Temple and Schur bounds for Fe₄ as a square with coupled diagonals

All 4 sites are Fe³⁺ (s = 5/2). H = Σ J Sᵢ·Sⱼ over 6 bonds (model values, cm⁻¹):
J = 50 on 1–2, 1–3, 1–4, 3–4
J = 45 on 2–4
J = 10 on 2–3
Bound E(S), the lowest energy of total spin S, and find the ground state's spin.

Bounds are rounded outwards (lower ones down, upper ones up), and the squared elements w and the terms of Schur's sum are rounded up. Errors and differences come from the printed numbers.

With S(…) summing spins, H is H₀ = 10 S₂·S₃ + 50 S₁·S(2,3) + 50 S(1,2,3)·S₄ plus V = −5 S₂·S₄. If S(2,3) and S(1,2,3) have spins a and b, H₀ has Kambe's levels ε = −20 a(a+1) + 25 S(S+1) − 525. Also −5 S₂·S₄ ≥ −5×(5/2)×(5/2) = −31.25.

By Weyl, a sector's nth level is at least its nth ε − 31.25; ρ is this bound for n = 2. Its first Kambe state has ⟨H⟩ = η ≥ E, where each bond of V adds J × projection factors × the dot product of the groups it joins. V's squared elements w to other states follow from 6j symbols, and only nonzero ones are listed. Temple gives E ≥ η − Σw/(ρ − η) if η < ρ. The Schur complement gives E ≥ L if L < ρ and Σ w/(ε − 31.25 − L) ≤ η − L.

S = 0, 6 multiplets: (a, b) = (5, 5/2) at ε = −1125, (4, 5/2) at −925, (3, 5/2) at −765, (2, 5/2) at −645, …
  η = −1125 − 5×(6/7)×(−35/4) = −1087.5, and ρ = −956.25.
  To (4, 5/2) at −925: w = 5²×275/144 < 47.75
  Temple: E ≥ −1087.5 − 47.75/131.25 ≥ −1087.864.
  Schur: L = −1087.863 works, as 47.75/131.613 ≤ 0.3629 ≤ 0.363.

S = 1, 15 multiplets: (a, b) = (5, 5/2) at ε = −1075, (5, 7/2) at −1075, (4, 3/2) at −875, (4, 5/2) at −875, …
  η = −1075 − 5×(6/7)×(−31/4) = −14585/14, between −1041.7858 and −1041.7857. The lowest ε is degenerate, so Weyl's E ≥ −1106.25 stands.

Diagonalization certifies −1087.75493 ≤ E(0) ≤ −1087.75492. Errors from that upper end, relative to η − E ≈ −1087.5 + 1087.75492 = 0.25492, with Schur and Ritz keeping the lowest Kambe states exactly:
  Weyl: ≥ −1156.25 (26869%)
  Temple: ≥ −1087.864 (43%)
  1 state: ≥ −1087.863 (42%), ≤ −1087.5 (100%)
  2 states: ≥ −1087.75503 (0.043%), ≤ −1087.75428 (0.25%)
  3 states: ≥ −1087.75493 (<0.01%), ≤ −1087.75492 (<0.01%)
Second-order perturbation theory, −1087.5 − 47.75/200 ≈ −1087.739, is too high by 6.2% of η − E.

For other spins Weyl gives E(2) ≥ −1006.25 from (5, 5/2), E(3) ≥ −856.25 from (5, 5/2), E(4) ≥ −656.25 from (5, 5/2), and no less for the rest. That leaves S = 0 and 1 open. With every sector diagonalized, E(0) ≤ −1087.75492 and any other spin has E ≥ −1046.7839, so 0 is lowest, by at least 40.97102 cm⁻¹.